Two-electron density-matrix bounds for triplet SeO at 2.8 Å, (12e, 8o)

The bond is stretched from 1.64 to 2.8 Å. H is the Coulomb Hamiltonian of 12 electrons in the 8 natural orbitals of a ³A₂ CASSCF/cc-pVDZ solution, with 15 inner orbitals (8 a₁, 1 a₂, 3 b₁, 3 b₂) kept full. This finite model is defined by its integrals in double precision, and its lower bounds say nothing about the continuum.

Orbitals (C2v labels; main atomic weights):
1 (a₁): mainly s (σ); O 2s 62%, Se 4s 37%
2 (a₁): mainly s (σ); Se 4s 62%, O 2s 38%
3 (b₂): Se 4pπ
4 (b₁): O 2pπ
5 (a₁): σ; O 2p 54%, Se 4p 46%
6 (b₁): Se 4pπ
7 (b₂): O 2pπ
8 (a₁): σ*; Se 4p 54%, O 2p 46%

The determinant Φ with occupations |22222110⟩ and unpaired spins up lies at −2474.4300 hartree. E is H's lowest triplet eigenvalue, in millihartree (mEh) from there, and −E will be called the correlation energy. How closely does each positivity condition bound E, and what does it forbid?

Energy bounds are rounded outwards (lower ones down, upper ones up). The gaps and percentages that follow come from the printed numbers, and are rounded down where marked ≥.

⟨H⟩ is linear in the one- and two-electron density matrices (the moments), so its minimum under conditions that every state obeys is a lower bound, here certified in interval arithmetic. The minimizing moments are called the optimum. With annihilators a, occupations n = a†a and their total N, ⟨B†B⟩ ≥ 0 for any linear combination B of monomials aa (D), a†a† (Q) or a†a (G). For aaa (T1) or a†aa (T2), the three-electron terms cancel in ⟨B†B + BB†⟩ ≥ 0. With S_z = S = 1, the sum rules are ⟨X(N↑ − 7)⟩ = ⟨X(N↓ − 5)⟩ = ⟨XS₊⟩ = 0 for X = 1 or a†a. They fix 21 ↑↑, 35 ↑↓ and 10 ↓↓ electron pairs, and 0, 3 and 3 hole pairs. The 876 distinct moments fill blocks of these sizes.
operators | A₁ | A₂ | B₁ | B₂
D, Q, ΔS_z = 0 | 24 | 8 | 16 | 16
D, Q, ΔS_z = ±1 | 8 | 4 | 8 | 8
G, ΔS_z = 0 | 48 | 16 | 32 | 32
G, ΔS_z = ±1 | 24 | 8 | 16 | 16
T1, ΔS_z = ±1/2 | 64 | 48 | 56 | 56
T1, ΔS_z = ±3/2 | 12 | 16 | 14 | 14
T2, ΔS_z = ±1/2 | 224 | 144 | 184 | 184
T2, ΔS_z = ±3/2 | 64 | 48 | 56 | 56

H couples Φ by V = 36 mEh to a function with occupations |22221111⟩ that lies Δ = 128 above it, so those two alone reach about Δ/2 − √(V² + Δ²/4) = −9.4. Full CI (96 ³A₂ functions) gives a state Ψ with the leading weights |22222110⟩ 0.482, |22221111⟩ 0.297, |22220112⟩ 0.178, |22112220⟩ 0.019, |22111221⟩ 0.0088, |22110222⟩ 0.0075 and occupations 2.000, 1.999, 1.963, 1.959, 1.317, 1.041, 1.037, 0.685. With such a weight, Φ may lie well above the Hartree–Fock determinant, which would make relative gaps look smaller. Another triplet lies only about 2.9 mEh higher, so an optimum may resemble a mixture of states more than Ψ. Ψ proves E ≤ −152.912 and is numerically exact, so a lower bound's gap to that is its own slack. Among cheaper upper bounds, CISD (47 functions) gives −152.17 and CISDT (84 functions) gives −152.69, with excitations counted by orbital occupations.

In the ladder, Pauli caps each spin orbital at one electron. An eigenvalue is the least value of a condition's mean square over B with coefficients of norm 1, and the last column has those below −10⁻⁵ of the next two conditions, at each optimum.
conditions | E ≥ | gap | gap over −E | seconds | eigenvalues
D | −16332 | 16179.088 | 10581% | 0.3 | Q −5.0, G −31
D+Pauli | −11753 | 11600.088 | 7586% | 0.3 | Q −1.0, G −9.0
DQ | −824 | 671.088 | 439% | 0.4 | G −0.89, T1 −0.50
DG | −300.3 | 147.388 | 96% | 0.6 | Q −0.30, T1 −0.16
DQG | −156.08 | 3.168 | 2.1% | 0.7 | T1 −0.045, T2 −0.068
DQG+T1 | −154.93 | 2.018 | 1.3% | 1.2 | T2 −0.026
DQG+T2 | −153.115 | 0.203 | 0.13% | 7.9 | –
DQG+T1+T2 | −153.115 | 0.203 | 0.13% | 8.2 | –

D alone lets orbital 2 [mainly s (σ)] hold 5.78 electrons, and Pauli closes 28% of the D gap.

The D+Pauli optimum violates Q, for example on orbitals 1 [mainly s (σ)] and 7 [O 2pπ]. For B = a†₁↑a†₇↑, B†B = (1−n₁↑)(1−n₇↑) = 1 − n₁↑ − n₇↑ + n₁↑n₇↑ has the rounded mean 0.000 in Ψ, but −0.992 in that optimum. In all, Q closes 94% of the D+Pauli gap. Imposing this inequality alone gives E ≥ −11726, or 0.2% of the gain from Q. All of Q on these 2 orbitals gives E ≥ −11684, or 0.6% of that gain.

The DQ optimum violates G, for example on orbitals 5 [σ], 7 [O 2pπ] and 8 [σ*]. Take B₁ = a†₇↑a₅↓ and B₂ = a†₇↑a₈↓.
rounded mean of | Ψ | DQ
B₁†B₁ = n₅↓(1−n₇↑) = n₅↓ − n₅↓n₇↑ | 0.000 | −0.024
B₂†B₂ = (1−n₇↑)n₈↓ = n₈↓ − n₇↑n₈↓ | 0.000 | −0.053
B₁†B₂ = (1 − n₇↑)a†₅↓a₈↓ | 0.000 | −0.224
The last column's −0.053 for B₂ is already impossible, and the cross term makes it worse. For B = B₁ + B₂, ⟨B†B⟩ = −0.024 − 0.053 − 2×0.224 = −0.525, against 0.000 in Ψ. In all, G closes 99.5% of the DQ gap. Imposing this 2×2 block alone gains next to nothing. All of G on these 3 orbitals gains next to nothing.

The DG optimum violates Q, for example on orbital 4 [O 2pπ]. For B = a†₄↑a†₄↓, B†B = (1−n₄↑)(1−n₄↓) = 1 − n₄↑ − n₄↓ + n₄↑n₄↓ has the rounded mean 0.000 in Ψ, but −0.103 in that optimum. In all, Q closes 98% of the DG gap. Imposing this inequality alone gives E ≥ −291.5, or 6.1% of the gain from Q.

The DQG optimum violates T1, for example on orbitals 3 [Se 4pπ] and 7 [O 2pπ]. For B = a₇↓a₇↑a₃↓ (braces are anticommutators), {B†, B} = n₃↓n₇↑n₇↓ + (1−n₃↓)(1−n₇↑)(1−n₇↓) = 1 − n₃↓ − n₇↑ − n₇↓ + n₃↓n₇↑ + n₃↓n₇↓ + n₇↑n₇↓ has the mean 0.004 in Ψ, but −0.027 in that optimum. In all, T1 closes 36% of the DQG gap. Imposing this inequality alone gives E ≥ −156.01, or 6.1% of the gain from T1. All of T1 on these 2 orbitals gives E ≥ −156.00, or 7.0% of that gain.

The DQG optimum violates T2, for example on orbitals 5 [σ], 6 [Se 4pπ] and 8 [σ*]. Take B₁ = a†₆↑a₅↓a₅↑ and B₂ = a†₆↓a₈↓a₅↓.
rounded mean of | Ψ | DQG
{B₁†, B₁} = n₅↑n₅↓(1−n₆↑) + (1−n₅↑)(1−n₅↓)n₆↑ = n₆↑ + n₅↑n₅↓ − n₅↑n₆↑ − n₅↓n₆↑ | 0.187 | 0.187
{B₂†, B₂} = n₅↓(1−n₆↓)n₈↓ + (1−n₅↓)n₆↓(1−n₈↓) | 0.145 | 0.015
{B₁†, B₂} = −[n₅↓ + (1−n₅↓)]a†₅↑a†₆↓a₈↓a₆↑ = −a†₅↑a†₆↓a₈↓a₆↑ | 0.155 | 0.113
In the last column the cross term's size exceeds the Cauchy–Schwarz limit √(0.187×0.015) = 0.053. For B = B₁ − 2B₂, ⟨B†B + BB†⟩ = 0.187 + 4×0.015 − 4×0.113 = −0.205, against 0.147 in Ψ. In all, T2 closes 94% of the DQG gap. Imposing this 2×2 block alone gives E ≥ −155.92, or 5.4% of the gain from T2. All of T2 on these 3 orbitals gives E ≥ −155.85, or 7.8% of that gain.

The DQG+T1 optimum violates T2, for example on orbitals 3 [Se 4pπ], 5 [σ], 6 [Se 4pπ], 7 [O 2pπ] and 8 [σ*]. Take B₁ = a†₆↓a₈↓a₃↓, B₂ = a†₆↑a₇↑a₅↓ and B₃ = a†₆↓a₇↓a₅↓, with {B₁†, B₂} = 0.
rounded mean of | Ψ | DQG+T1
{B₁†, B₁} = n₃↓(1−n₆↓)n₈↓ + (1−n₃↓)n₆↓(1−n₈↓) = n₆↓ − n₃↓n₆↓ + n₃↓n₈↓ − n₆↓n₈↓ | 0.203 | 0.282
{B₂†, B₂} = n₅↓(1−n₆↑)n₇↑ + (1−n₅↓)n₆↑(1−n₇↑) | 0.162 | 0.132
{B₃†, B₃} = n₅↓(1−n₆↓)n₇↓ + (1−n₅↓)n₆↓(1−n₇↓) | 0.138 | 0.124
{B₁†, B₃} = [(1−n₆↓) + n₆↓]a†₃↓a†₈↓a₇↓a₅↓ = a†₃↓a†₈↓a₇↓a₅↓ | 0.014 | 0.075
{B₂†, B₃} = −[n₅↓ + (1−n₅↓)]a†₆↓a†₇↑a₇↓a₆↑ = −a†₆↓a†₇↑a₇↓a₆↑ | 0.147 | 0.129
For B = B₁ + 3B₂ − 3B₃, the last column gives ⟨B†B + BB†⟩ = 0.282 + 9×0.132 + 9×0.124 − 6×0.075 − 18×0.129 = −0.186, against 0.173 in Ψ. In all, T2 closes 90% of the DQG+T1 gap. Imposing this 3×3 block alone gives E ≥ −154.908, or 1.2% of the gain from T2. All of T2 on these 5 orbitals gives E ≥ −154.595, or 18% of that gain.

The optima's moments, here and above, are uncertified. In this selection, n with no arrow counts both spins, and S is an orbital's spin.
rounded mean of | Ψ | DQG+T1+T2 | DQG+T1 | DQG | DQ
n₁ | 2.000 | 2.000 | 2.000 | 2.000 | 1.999
n₂ | 1.999 | 1.999 | 1.999 | 1.999 | 1.997
n₃ | 1.963 | 1.910 | 1.731 | 1.687 | 1.464
n₄ | 1.959 | 1.930 | 1.777 | 1.693 | 1.501
n₅ | 1.317 | 1.334 | 1.427 | 1.493 | 1.374
n₆ | 1.041 | 1.061 | 1.163 | 1.159 | 1.064
n₇ | 1.037 | 1.060 | 1.140 | 1.155 | 1.310
n₈ | 0.685 | 0.706 | 0.763 | 0.813 | 1.290
a†₈↑a†₈↓a₅↓a₅↑ | −0.303 | −0.293 | −0.268 | −0.241 | −0.028
a†₈↑a†₈↓a₂↓a₂↑ | −0.011 | −0.010 | −0.011 | −0.008 | 0.000
a†₈↑a†₈↓a₃↓a₃↑ | −0.007 | −0.008 | −0.022 | −0.024 | 0.001
S₅·S₈ | 0.074 | 0.069 | 0.045 | 0.022 | 0.001
S₆·S₇ | −0.056 | −0.056 | −0.055 | −0.065 | −0.205

So −153.115 ≤ E ≤ −152.912. CISD provably holds at least 152.17/156.08 ≥ 97.4% of the correlation energy by DQG, and 152.17/153.115 ≥ 99.3% by DQG+T1+T2.